A sum of squares for free fermions on an infinite decorated chain of four sites per cell

The c are fermion operators, and n = c†c. The number of particles is free. H is the sum of h over all shifts of the site numbers by multiples of 4. Enclose the ground-state energy per cell, e₀, for
  (a) h = 2n₁ − 2n₂ − n₃ + 2n₄ − (c†₁c₃ + c†₂c₃ − c†₂c₆ − c†₂c₇ − c†₃c₄ + h.c.)
  (b) h = −2n₂ − (c†₁c₃ + c†₂c₃ + c†₂c₆ + c†₂c₇ + c†₃c₄ + h.c.)

Bounds are rounded outwards (lower ones down, upper ones up). Percentages come from the rounded numbers as printed.

(a) The aim is to write the energy as a constant plus squares A†A, whose means cannot be negative. H is unchanged by complex conjugation and shifts. Average the ground state over the group that these generate, and write ≃ between operators that then have equal means. Then h ≃ 2n₁ − 2n₂ − n₃ + 2n₄ − 2c†₁c₃ − 2c†₂c₃ + 2c†₂c₆ + 2c†₂c₇ + 2c†₃c₄. Take
  A₁ = c₁ + c₄
    A₁†A₁ = n₁ + n₄ + (c†₁c₄ + h.c.) ≃ n₁ + n₄ + 2c†₁c₄
  A₂ = c₂ − 9c₅ − c₆ + 6c₇ + 9c₈
    A₂†A₂ = n₂ + 81n₅ + n₆ + 36n₇ + 81n₈ − (9c†₂c₅ + c†₂c₆ − 6c†₂c₇ − 9c†₂c₈ − 9c†₅c₆ + 54c†₅c₇ + 81c†₅c₈ + 6c†₆c₇ + 9c†₆c₈ − 54c†₇c₈ + h.c.) ≃ 81n₁ + 2n₂ + 36n₃ + 81n₄ + 18c†₁c₂ − 108c†₁c₃ − 162c†₁c₄ − 12c†₂c₃ − 18c†₂c₄ − 18c†₂c₅ − 2c†₂c₆ + 12c†₂c₇ + 18c†₂c₈ + 108c†₃c₄
  A₃ = c†₁ + 3c†₃ − c†₄
    A₃†A₃ = 11 − n₁ − 9n₃ − n₄ − (3c†₁c₃ − c†₁c₄ − 3c†₃c₄ + h.c.) ≃ 11 − n₁ − 9n₃ − n₄ − 6c†₁c₃ + 2c†₁c₄ + 6c†₃c₄
  A₄ = 9c†₂ − c†₅ − 9c†₆ − 8c†₇ + c†₈
    A₄†A₄ = 228 − 81n₂ − n₅ − 81n₆ − 64n₇ − n₈ + (9c†₂c₅ + 81c†₂c₆ + 72c†₂c₇ − 9c†₂c₈ − 9c†₅c₆ − 8c†₅c₇ + c†₅c₈ − 72c†₆c₇ + 9c†₆c₈ + 8c†₇c₈ + h.c.) ≃ 228 − n₁ − 162n₂ − 64n₃ − n₄ − 18c†₁c₂ − 16c†₁c₃ + 2c†₁c₄ − 144c†₂c₃ + 18c†₂c₄ + 18c†₂c₅ + 162c†₂c₆ + 144c†₂c₇ − 18c†₂c₈ + 16c†₃c₄
Let W = 223A₁†A₁ + 3A₂†A₂ + 17A₃†A₃ + 3A₄†A₄, and compare it with the energy term by term:
operator | coefficient in W | in 240h
c†₁c₃ | 3·(−108) + 17·(−6) + 3·(−16) = −474 | −480
c†₂c₃ | 3·(−12) + 3·(−144) = −468 | −480
c†₂c₆ | 3·(−2) + 3·162 = 480 | 480
c†₂c₇ | 3·12 + 3·144 = 468 | 480
c†₃c₄ | 3·108 + 17·6 + 3·16 = 474 | 480
n₁ | 223 + 3·81 + 17·(−1) + 3·(−1) = 446 | 480
n₂ | 3·2 + 3·(−162) = −480 | −480
n₃ | 3·36 + 17·(−9) + 3·(−64) = −237 | −240
n₄ | 223 + 3·81 + 17·(−1) + 3·(−1) = 446 | 480
c†₁c₄ | 223·2 + 3·(−162) + 17·2 + 3·2 = 0 | 0
c†₂c₅ | 3·(−18) + 3·18 = 0 | 0
c†₂c₈ | 3·18 + 3·(−18) = 0 | 0
c†₁c₂ | 3·18 + 3·(−18) = 0 | 0
c†₂c₄ | 3·(−18) + 3·18 = 0 | 0
1 | 17·11 + 3·228 = 871 | 0
So 240h ≃ W − 871 + 34n₁ − 3n₃ + 34n₄ − 6c†₁c₃ − 12c†₂c₃ + 12c†₂c₇ + 6c†₃c₄. As ⟨W⟩ ≥ 0 and products of n's have means in [0, 1] and the other terms in [−½, ½], e₀ ≥ (−871 − 3 − 3 − 6 − 6 − 3)/240 = −223/60 ≥ −3.7167.

For an upper bound, take the state (unnormalized; a ket lists its sites' occupations, and its own creation operators stand in the order of those sites), repeated every four sites:
  |1100⟩ − 4|0110⟩ + |0101⟩ on sites 1, 2, 3 and 4, with ⟨c†₁c₃⟩ = 2/9, ⟨c†₂c₃⟩ = 0, ⟨c†₃c₄⟩ = −2/9, ⟨n₁⟩ = ⟨n₄⟩ = 1/18, ⟨n₂⟩ = 1, ⟨n₃⟩ = 8/9
The blocks are created one after another. Between two of them, hopping has mean 0, and densities are independent. This gives −2·(2/9) + 2·(−2/9) = −8/9 from the hopping and 4·(1/18) − 2 − 8/9 = −8/3 from the site terms. So ⟨h⟩ = −32/9 ≤ −3.5555.

Hence −3.7167 ≤ e₀ ≤ −3.5555, a gap of 18% of the energy that the trial state gains by hopping (0.889). A ring of 12 sites gives −3.616 (uncertified).

(b) Average as before. Then h ≃ −2n₂ − 2c†₁c₃ − 2c†₂c₃ − 2c†₂c₆ − 2c†₂c₇ − 2c†₃c₄. Take
  A₁ = c₂ + 2c₅ + c₆ − 4c₇ + 2c₈
    A₁†A₁ = n₂ + 4n₅ + n₆ + 16n₇ + 4n₈ + (2c†₂c₅ + c†₂c₆ − 4c†₂c₇ + 2c†₂c₈ + 2c†₅c₆ − 8c†₅c₇ + 4c†₅c₈ − 4c†₆c₇ + 2c†₆c₈ − 8c†₇c₈ + h.c.) ≃ 4n₁ + 2n₂ + 16n₃ + 4n₄ + 4c†₁c₂ − 16c†₁c₃ + 8c†₁c₄ − 8c†₂c₃ + 4c†₂c₄ + 4c†₂c₅ + 2c†₂c₆ − 8c†₂c₇ + 4c†₂c₈ − 16c†₃c₄
  A₂ = 2c†₂ + 2c†₆ + c†₇
    A₂†A₂ = 9 − 4n₂ − 4n₆ − n₇ − (4c†₂c₆ + 2c†₂c₇ + 2c†₆c₇ + h.c.) ≃ 9 − 8n₂ − n₃ − 4c†₂c₃ − 8c†₂c₆ − 4c†₂c₇
  A₃ = 2c†₂ + 4c†₅ + 2c†₆ + 7c†₇ + 4c†₈
    A₃†A₃ = 89 − 4n₂ − 16n₅ − 4n₆ − 49n₇ − 16n₈ − (8c†₂c₅ + 4c†₂c₆ + 14c†₂c₇ + 8c†₂c₈ + 8c†₅c₆ + 28c†₅c₇ + 16c†₅c₈ + 14c†₆c₇ + 8c†₆c₈ + 28c†₇c₈ + h.c.) ≃ 89 − 16n₁ − 8n₂ − 49n₃ − 16n₄ − 16c†₁c₂ − 56c†₁c₃ − 32c†₁c₄ − 28c†₂c₃ − 16c†₂c₄ − 16c†₂c₅ − 8c†₂c₆ − 28c†₂c₇ − 16c†₂c₈ − 56c†₃c₄
Let W = 4A₁†A₁ + 15A₂†A₂ + A₃†A₃:
operator | in W | in 60h
c†₁c₃ | 4·(−16) − 56 = −120 | −120
c†₂c₃ | 4·(−8) + 15·(−4) − 28 = −120 | −120
c†₂c₆ | 4·2 + 15·(−8) − 8 = −120 | −120
c†₂c₇ | 4·(−8) + 15·(−4) − 28 = −120 | −120
c†₃c₄ | 4·(−16) − 56 = −120 | −120
n₂ | 4·2 + 15·(−8) − 8 = −120 | −120
c†₂c₅ | 4·4 − 16 = 0 | 0
c†₂c₈ | 4·4 − 16 = 0 | 0
n₁ | 4·4 − 16 = 0 | 0
c†₁c₂ | 4·4 − 16 = 0 | 0
c†₁c₄ | 4·8 − 32 = 0 | 0
c†₂c₄ | 4·4 − 16 = 0 | 0
n₃ | 4·16 + 15·(−1) − 49 = 0 | 0
n₄ | 4·4 − 16 = 0 | 0
1 | 15·9 + 89 = 224 | 0
So 60h ≃ W − 224. As ⟨W⟩ ≥ 0, e₀ ≥ −56/15 ≥ −3.7334.

For an upper bound, take the state, repeated every four sites:
  2|1110⟩ + 3|1101⟩ + |1011⟩ − 2|0111⟩ on sites 1, 2, 3 and 4, with ⟨c†₁c₃⟩ = ⟨c†₃c₄⟩ = 1/3, ⟨c†₂c₃⟩ = 1/6, ⟨n₂⟩ = 17/18
This gives −4·(1/3) − 2·(1/6) = −5/3 from the hopping and −2·(17/18) = −17/9 from the site terms. So ⟨h⟩ = −32/9 ≤ −3.5555.

Hence −3.7334 ≤ e₀ ≤ −3.5555, a gap of 11% of the energy that the trial state gains by hopping (1.667). A ring of 12 sites gives −3.679.